Quantum Max Cut on the Franklin graph

On 12 qubits, hᵢⱼ = (1 − SWAPᵢⱼ)/2 projects on a singlet. Bound the top eigenvalue λ of Σ hᵢⱼ over the 18 edges 1–2, 1–6, 1–12, 2–3, 2–9, 3–4, 3–8, 4–5, 4–11, 5–6, 5–10, 6–7, 7–8, 7–12, 8–9, 9–10, 10–11, 11–12.

Bounds are rounded outwards (lower ones down, upper ones up). Percentages come from the printed bounds, and the share of λ that the matching achieves is rounded down.

Any state's score bounds λ from below. A maximum cut, {1,3,5,7,9,11} | {2,4,6,8,10,12}, takes every edge, and scores 18/2 as a product state. Singlets on the matching 1–12, 2–9, 3–8, 4–11, 5–10, 6–7 leave 1/4 on the other edges, and score 6 + 12/4 = 9.

From above, a star of d edges has Σh ≤ (d+1)/2, so the positive parts of 2⟨h⟩ − 1 form a fractional matching. Its dual, yᵢ + yⱼ ≥ 1 with y = 1 on {1,3,5,7,9,11} (0 elsewhere), gives λ ≤ (18 + 6)/2 = 12.

Squares of Hermitian operators are nonnegative, and expand by h² = h and {hᵢⱼ, hᵢₖ} = (hᵢⱼ + hᵢₖ − hⱼₖ)/2. Images are under the 48 symmetries generated by (5 11)(6 12), (1 2)(3 6)(4 5)(7 8)(9 12)(10 11) and (1 4)(2 3)(5 6)(7 10)(8 9)(11 12).
  (2 − (h₁,₂ + h₁,₆ + h₁,₁₂))² = 4 − 2(h₁,₂ + h₁,₆ + h₁,₁₂) − 0.5(h₂,₆ + h₂,₁₂ + h₆,₁₂), weight 1, 12 images
The weighted sum is ≥ 0, with constant 12×4 = 48. Dropping non-edges, each coefficient of −h should reach 4:
  1–2, 3–4, 5–6, 7–8, 9–10, 11–12: 2×2 = 4
  12 edges like 1–6: 2×2 = 4
So λ ≤ 48/4 = 12.

Diagonalization certifies 11.43086 ≤ λ ≤ 11.43087. Measured from the lower end, the stars are 5.0% off and these squares 5.0%. At level k of a hierarchy, a semidefinite program finds the best sum of squares of degree-k polynomials in Paulis or swaps:
  Pauli level 1 (6 moments): λ ≤ 18.0001, 57% off
  swap level 1 (70 moments): λ ≤ 11.6107, 1.6% off
  Pauli level 2 (70 moments): λ ≤ 11.4919, 0.53% off
  swap level 1 plus products of two edges (210 moments, 0.2 s): λ ≤ 11.43103, 0.0015% off

Uncertified ⟨h⟩ at swap level 1 (in brackets, the top eigenstate), for one edge of each symmetry class: 0.63 (0.60) on 1–2, 0.65 (0.65) on 1–6.

Total spin 6 scores 0. For each lower total spin S, the top eigenvalue, and its bound from swap level 1 with ⟨hS²⟩ = S(S+1)⟨h⟩ imposed:
  S = 5, irrep [11,1], dimension 12 − 1 = 11: 3; bound 3.058
  S = 4, irrep [10,2], dimension 66 − 12 = 54: 5.687; bound 5.998
  S = 3, irrep [9,3], dimension 220 − 66 = 154: 7.980; bound 8.298
  S = 2, irrep [8,4], dimension 495 − 220 = 275: 9.710; bound 9.957
  S = 1, irrep [7,5], dimension 792 − 495 = 297: 10.863; bound 11.063
  S = 0, irrep [6,6], dimension 924 − 792 = 132: 11.431; bound 11.610
Only S = 0 has a bound reaching λ.

By the printed squares alone, the matching achieves 9/12 ≥ 75.0% of λ.